Bound states of a tree with 13 attractive vertices and three leads

The wires are BE, CD, DG, FH, GI, HK, IJ, LM of length 1; AB, AC, DF, KL, LN of length 2. Half-infinite leads start at D, K and M. A continuous ψ has the energy ∫ψ′² + Σαψ(vertex)², with α = −2 at B, C, D, F, I, J and K; α = −1 at A, G, H, L, M and N; α = 0 at E. Count the levels λ = −κ² below the continuum, and bound them.

Bounds on λ and κ are rounded outwards (lower ones down, upper ones up), and for the supersolution κ coth κℓ is rounded down and κ/sinh κℓ up. Percentages and factors come from the printed bounds, and are rounded up.

For given vertex values, named after the vertices, the least energy is approached with ψ linear on the wires and nearly constant on the leads:

−B²/2 − C²/2 + D²/2 + E² − F²/2 + G² + H² − J² − K²/2 + L² − N²/2 − AB − AC − 2BE − 2CD − DF − 2DG − 2FH − 2GI − 2HK − 2IJ − KL − 2LM − LN
= (E − B)² − (3/2)(B + A/3)² + (1/6)(A − 3C)² − 2(C + D/2)² − (J + I)² + (I − G)² − (1/2)(N + L)² + (D − F/2 − G)² − (G + F/2)² − (1/2)(F + 2H)² + 3(H − K/3)² − (5/6)(K + 3L/5)² + (9/5)(L − 5M/9)² − (5/9)M².

With eight negative squares, there are exactly eight negative levels.

Cutting every wire at its midpoint lowers all levels, and forcing ψ = 0 at a vertex's neighbours raises the lowest. Either way, each attractive vertex is left at the centre of a star, whose κ solves one equation.

vertex | cut star | pinned star
A | κ[2 tanh(κ)] = 1, κ ≤ 0.772 | unbound: Σ1/ℓ = 1 ≥ 1
B, C, F | κ[tanh(κ/2) + tanh(κ)] = 2, κ ≤ 1.362 | κ[coth(κ) + coth(2κ)] = 2, κ ≥ 0.742
D | κ[1 + 2 tanh(κ/2) + tanh(κ)] = 2, κ ≤ 0.818 | unbound: Σ1/ℓ = 5/2 ≥ 2
G, H | κ[2 tanh(κ/2)] = 1, κ ≤ 1.044 | unbound: Σ1/ℓ = 2 ≥ 1
I | κ[2 tanh(κ/2)] = 2, κ ≤ 1.544 | unbound: Σ1/ℓ = 2 ≥ 2
J | κ[tanh(κ/2)] = 2, κ ≤ 2.4 | κ[coth(κ)] = 2, κ ≥ 1.91
K | κ[1 + tanh(κ/2) + tanh(κ)] = 2, κ ≤ 0.926 | κ[1 + coth(κ) + coth(2κ)] = 2, κ ≥ 0.368
L | κ[tanh(κ/2) + 2 tanh(κ)] = 1, κ ≤ 0.67 | unbound: Σ1/ℓ = 2 ≥ 1
M | κ[1 + tanh(κ/2)] = 1, κ ≤ 0.739 | unbound: Σ1/ℓ = 1 ≥ 1
N | κ[tanh(κ)] = 1, κ ≤ 1.2 | κ[coth(2κ)] = 1, κ ≥ 0.957

So −5.76 ≤ λ₁ ≤ −3.64.

For given vertex values, the least energy plus κ²∫ψ² is a quadratic form. Its matrix Q has the diagonal α + κ×(leads) + Σκ coth κℓ and the off-diagonals −κ/sinh κℓ. At κ = 2.07, (κ coth κℓ, κ/sinh κℓ) is (2.136, 0.531) for ℓ = 1; (2.071, 0.066) for ℓ = 2. Rounded down and applied to (1, 1, 1, 1, 1, 1, 1, 1, 5, 20, 1, 1, 1, 1), Q gives

A: 3.142×1 − 0.066×(1 + 1) = 3.01
B: 2.207×1 − 0.066×1 − 0.531×1 = 1.61
C: 2.207×1 − 0.066×1 − 0.531×1 = 1.61
D: 6.413×1 − 0.531×(1 + 1) − 0.066×1 = 5.285
E: 2.136×1 − 0.531×1 = 1.605
F: 2.207×1 − 0.066×1 − 0.531×1 = 1.61
G: 3.272×1 − 0.531×(1 + 5) = 0.086
H: 3.272×1 − 0.531×(1 + 1) = 2.21
I: 2.272×5 − 0.531×(1 + 20) = 0.209
J: 0.136×20 − 0.531×5 = 0.065
K: 4.277×1 − 0.531×1 − 0.066×1 = 3.68
L: 5.278×1 − 0.066×(1 + 1) − 0.531×1 = 4.615
M: 3.206×1 − 0.531×1 = 2.675
N: 1.071×1 − 0.066×1 = 1.005

Such a positive vector with no negative row (a supersolution) makes Q positive semidefinite, so λ₁ ≥ −4.2849. In general Q has one negative pivot for each level below −κ². Take the pivots from A to N.

At κ = 2.063 they are 3.13, 2.19, 2.19, 6.26, 2.00, 2.19, 3.22, 3.13, 2.17, 3.6×10⁻⁵, 4.17, 5.26, 3.14, 1.06, and at 2.062 the negative one is J's −0.0011, so −4.2560 ≤ λ₁ ≤ −4.2518.
At κ = 1.127 they are 1.30, 0.500, 0.496, 1.72, 0.040, 0.503, 1.28, 0.422, 0.216, −3.69, 0.037, 1.15, 0.937, 0.071, and at 1.126 the negative ones are J's −4.0 and K's −0.046, so −1.2702 ≤ λ₂ ≤ −1.2678.
At κ = 1.117 they are 1.29, 0.482, 0.478, 1.63, −0.028, 0.506, 1.50, 0.434, 0.314, −2.75, 0.089, 2.01, 1.17, 0.105, and at 1.116 the negative ones are E's −0.035, J's −2.9 and L's −0.29, so −1.2477 ≤ λ₃ ≤ −1.2454.
At κ = 1.01 they are 1.09, 0.297, 0.281, 0.137, −3.74, 0.186, −1.77, 1.43, 0.0014, −507, 0.374, 2.21, 1.00, 0.0017, and at 1.009 the negative ones are E's −4.4, G's −2.1, I's −0.010 and N's −0.00095, so −1.0201 ≤ λ₄ ≤ −1.0180.
At κ = 1.002 they are 1.08, 0.283, 0.266, −0.052, 7.29, 0.074, −11.0, 0.715, −0.114, 5.66, −0.526, 2.54, 1.03, 0.00099, and at 1.001 the negative ones are D's −0.078, G's −18, I's −0.13, K's −0.70 and N's −0.00075, so −1.0041 ≤ λ₅ ≤ −1.0020.
At κ = 0.584 they are 0.418, −0.567, −0.302, 4.47, 3.16, −0.226, 1.02, 4.96, −0.692, 0.403, 0.203, 0.734, −0.522, 0.0022, and at 0.583 the negative ones are B's −0.57, C's −0.30, F's −0.23, I's −0.69, M's −0.55 and N's −0.0076, so −0.3411 ≤ λ₆ ≤ −0.3398.
At κ = 0.469 they are 0.277, −0.967, −0.492, 3.14, 2.40, −0.363, 0.854, 3.49, −1.01, −0.010, 1.54, 1.23, −0.216, 0.022, and at 0.468 the negative ones are B's −0.97, C's −0.49, F's −0.36, I's −1.0, J's −0.013, M's −0.24 and N's −0.0078, so −0.21997 ≤ λ₇ ≤ −0.21902.
At κ = 0.347 they are 0.156, −1.75, −0.681, 2.41, 1.95, −0.494, 0.692, 2.71, −1.47, −0.308, −0.268, 1.99, −0.095, 0.013, and at 0.346 the negative ones are B's −1.8, C's −0.68, F's −0.49, I's −1.5, J's −0.31, K's −0.27, M's −0.098 and N's −0.0011, so −0.12041 ≤ λ₈ ≤ −0.11971.

Against those upper bounds, κ² of the deepest cut stars overstates the binding energies by at most 36%, 89%, 49%, 83%, 86%, a factor of 4.3, a factor of 5.0 and a factor of 9.2, and the supersolution, with κ set just above the numerical ground state's, overstates the first by at most 0.78%.

With R the inverse of the zero-energy form's matrix, changing one α by −1/Rᵥᵥ makes that form singular, and a level passes through zero.

vertex | α | Rᵥᵥ | the count becomes
A | −1 | 3/2 | 9 for α < −5/3
B | −2 | −1/2 | 7 for α ≥ 0
C | −2 | −1/2 | 7 for α ≥ 0
D | −2 | 0 | 8 for every α
E | 0 | 1/2 | 9 for α < −2
F | −2 | −6/5 | 7 for α ≥ −7/6 ≈ −1.17
G | −1 | −13/10 | 7 for α ≥ −3/13 ≈ −0.231
H | −1 | 1/5 | 9 for α < −6
I | −2 | −3/10 | 7 for α ≥ 4/3
J | −2 | −13/10 | 7 for α ≥ −16/13 ≈ −1.23
K | −2 | −6/5 | 7 for α ≥ −7/6 ≈ −1.17
L | −1 | 0 | 8 for every α
M | −1 | −9/5 | 7 for α ≥ −4/9 ≈ −0.444
N | −1 | −2 | 7 for α ≥ −1/2